Weighted cluster bounds for the extended Hubbard model on the square lattice at n = 2/3

Spin-½ electrons move on an infinite two-dimensional lattice. The bond vectors, in the lattice basis, are (1,0), (0,1). Each site has four bonds.

  H = Σ_bonds [−t T_ij + V n_i n_j] + Σ_sites U d_i,

with T_ij = Σ_σ (c†_iσ c_jσ + h.c.), n_i = n_i↑ + n_i↓ and d_i = n_i↑ n_i↓. Here t = 1, V = 2 and U = 2. There are n = 2/3 electrons per site, and e is the ground-state energy per site. How well do clusters of 2 to 8 sites bound e from below?

Bounds are rounded outwards (lower ones down, upper ones up), and levels are rounded down unless marked “about”. Unless stated otherwise, gaps and percentages come from the printed numbers.

Single bonds. Sharing each site's terms equally among its bonds writes H as a sum of two-site operators h.
  2 per cell: h = −T_12 + 2 n_1 n_2 + 0.5(d_1 + d_2). Its covalent and even ionic singlets form [[2, −2], [−2, 0.5]]. With N = 0 to 4 electrons the lowest levels are 0, −1, 1.25 − 0.25√73 ≥ −0.8861, 3.5 and 9.
A bond holds N = 4/3 on average, and the cheapest mixture has N = 1 and 2, with weights 2/3 and 1/3, so e ≥ 2 × [2/3 × (−1) + 1/3 × (−0.8861)] ≥ −1.9241.

Upper bounds come from trial states. Uncorrelated sites, filled at random so as to minimize just the on-site terms, have energy 16/9. A Hartree–Fock state in a doubled cell (local spins up to 0.33, a net spin of 0.17 per site, densities that differ by up to 1.13 on equivalent sites) gives e ≤ −0.1009. Separate strips holding 7/8 of the bonds, in matrix-product states of bond dimension 50, give e ≤ 0.0522. A gap is the distance from a lower bound to −0.1009, relative to the energy 16/9 + 0.1009 ≈ 1.8787 gained over the uncorrelated sites.

Anderson's clusters. Averaging a ground state over the lattice's symmetries keeps its energy and gives equivalent terms equal means. So if a cluster operator h has the same total coefficient, for each type of term, as one cell of H − μ Σ n_i, then e − (2/3)μ = ⟨h⟩, which is at least the lowest level λ of h over all sectors of particle number and Sᶻ. Each bound has its own best μ, and a cluster's means refer to a mixture of the lowest states of h with the right density. The table gives the lower bound on e when each total is shared equally, and when the shares are optimized. Sites are named by position, so 10 is the site at (1,0).
row | sites | shape | bonds | largest sector | equal weights | optimized | gap | seconds
(a) | 00 01 10 | path | 2 | 9 | −1.7043 | −1.5816 | 79% | <0.1
(b) | 00 01 10 11 | 4-ring | 4 | 36 | −0.8639 | −0.8639 | 41% | <0.1
(c) | 00 01 02 11 | star | 3 | 36 | −1.1112 | −1.1049 | 53% | <0.1
(d) | 00 01 02 10 11 | 4-ring, one dangling site | 5 | 100 | −0.9614 | −0.7430 | 34% | 0.2
(e) | 01 10 11 12 21 | star | 4 | 100 | −0.8389 | −0.8257 | 39% | <0.1
(f) | 00 01 02 10 11 12 | two 4-rings | 7 | 400 | −0.8288 | −0.5705 | 25% | 0.4
(g) | 01 02 10 11 12 21 | 4-ring, two dangling sites | 6 | 400 | −0.9201 | −0.6405 | 29% | 0.5
(h) | 00 01 02 10 11 12 21 | two 4-rings, one dangling site | 8 | 1225 | −0.7778 | −0.4977 | 21% | 1
(i) | 00 01 02 10 11 12 20 21 | three 4-rings | 10 | 4900 | −0.7209 | −0.4773 | 20% | 9
(j) | 01 02 10 11 12 13 21 22 | two 4-rings, two dangling sites | 9 | 4900 | −0.7482 | −0.4531 | 19% | 4
With equal weights (d) and (g) each lose to some smaller cluster. Optimized, (f) with 6 sites beats every equal-weight row. At equal size, optimized (j) beats (i) despite having fewer bonds.

Number the sites as listed, from 1. Row (a) has bonds 12 13. Its optimized weights, at μ = 0, round to
  h = −2(T_12 + T_13)/2 + 2.63 d_1 − 0.63(d_2 + d_3)/2 + 4(n_1 n_2 + n_1 n_3)/2 − 0.42 n_1 + 0.42(n_2 + n_3)/2.
With 0, 1, 2, … electrons the lowest levels are about 0.00, −1.554, −1.582, −0.68, −0.46, 7.49, 18.00. The proved minimum gives e ≥ −1.5816.

Row (d) has bonds 12 14 23 25 45. Its optimized weights, at μ = 2.88, round to
  h = −0.97(T_12 + T_25)/2 − 0.67(T_14 + T_45)/2 − 0.36 T_23 + 1.17(d_1 + d_5)/2 + 0.73 d_2 + 0.06 d_3 + 0.04 d_4 + 2.03(n_1 n_2 + n_2 n_5)/2 + 1.31(n_1 n_4 + n_4 n_5)/2 + 0.66 n_2 n_3 − 1.58(n_1 + n_5)/2 − 0.84 n_2 − 0.1 n_3 − 0.36 n_4.
The levels are about 0.00, −1.63, −2.665, −2.663, −2.662, −2.656, −2.662, −0.38, 1.99, 6.73, 12.24. The proved minimum gives e ≥ −2.6651 + 2.88 × 2/3 = −0.7451. A separate certificate, not shown, has less rounded coefficients, and its own minimum over all particle numbers gives −0.7430.

Row (f) has bonds 12 14 23 25 36 45 56. Its optimized weights, at μ = 2.76, round to
  h = −1.27(T_12 + T_23 + T_45 + T_56)/4 − 0.33(T_14 + T_36)/2 − 0.4 T_25 + 0.48(d_1 + d_3 + d_4 + d_6)/4 + 1.52(d_2 + d_5)/2 + 2.55(n_1 n_2 + n_2 n_3 + n_4 n_5 + n_5 n_6)/4 + 0.57(n_1 n_4 + n_3 n_6)/2 + 0.88 n_2 n_5 − 1.01(n_1 + n_3 + n_4 + n_6)/4 − 1.75(n_2 + n_5)/2.
The levels are about 0.00, −1.47, −2.34, −2.410, −2.411, −2.411, −2.410, −1.14, −0.17, 1.58, 3.93, 7.81, 12.48. The proved minimum gives e ≥ −2.4113 + 2.76 × 2/3 = −0.5713. A separate certificate with less rounded coefficients gives −0.5705.

Row (j) has bonds 12 14 25 34 45 47 56 58 78. In its certificate, at μ = 2.41, h is the sum over rows of the coefficient times the average of the operators.
operators | equal share | mean at equal shares (uncertified) | optimized coefficient, rounded
T_ij, total −2:
  T_12, T_78 | 2/9 | 1.26 | −0.25
  T_14, T_25, T_47, T_58 | 4/9 | 0.54 | −1
  T_34, T_56 | 2/9 | 0.83 | −0.3
  T_45 | 1/9 | 0.25 | −0.45
d_i, total 2:
  d_1, d_2, d_7, d_8 | 1/2 | 0.13 | 0.48
  d_3, d_6 | 1/4 | 0.10 | 0.1
  d_4, d_5 | 1/4 | 0.04 | 1.42
n_i n_j, total 4:
  n_1 n_2, n_7 n_8 | 2/9 | 0.18 | 0.53
  n_1 n_4, n_2 n_5, n_4 n_7, n_5 n_8 | 4/9 | 0.11 | 2.01
  n_3 n_4, n_5 n_6 | 2/9 | 0.16 | 0.77
  n_4 n_5 | 1/9 | 0.06 | 0.69
n_i, total −2.41:
  n_1, n_2, n_7, n_8 | 1/2 | 0.70 | −0.83
  n_3, n_6 | 1/4 | 0.96 | −0.23
  n_4, n_5 | 1/4 | 0.32 | −1.35
The levels are about 0.00, −1.28, −2.032, −2.062, −2.062, −2.059, −2.059, −2.056, −2.057, −1.61, −1.17, −0.52, 0.13, 2.00, 4.48, 8.49, 13.18. The proved minimum gives e ≥ −2.0623 + 2.41 × 2/3 ≥ −0.4557. A separate certificate with less rounded coefficients gives −0.4531. Equal weights let ⟨T_12⟩ exceed ⟨T_45⟩ by 1.01, and the optimum brings both to about 0.69.

Reweighting (j) gains 0.2951, or 46% of its gap at equal weights. By the unrounded bounds of separate runs, reweighting only T_ij gives 71% of that gain, only n_i gives 44%, only n_i n_j gives 12% and only d_i gives 7%. Reweighting all but T_ij gives 75%, all but n_i gives 85%, all but n_i n_j gives 96% and all but d_i gives 79%.

The gap 0.3522 of (j) splits among the terms of H by the difference of their uncertified means:
term | coefficient per site | mean in the bound | in the best trial state | part of the gap
T_ij | −2 | 0.6931 | 0.4000 | 0.586
d_i | 2 | 0.1597 | 0.1362 | −0.047
n_i n_j | 4 | 0.1535 | 0.1067 | −0.187

Result: −0.4531 ≤ e ≤ −0.1009, a gap of 19%. The lower bound comes from the separate certificate for row (j).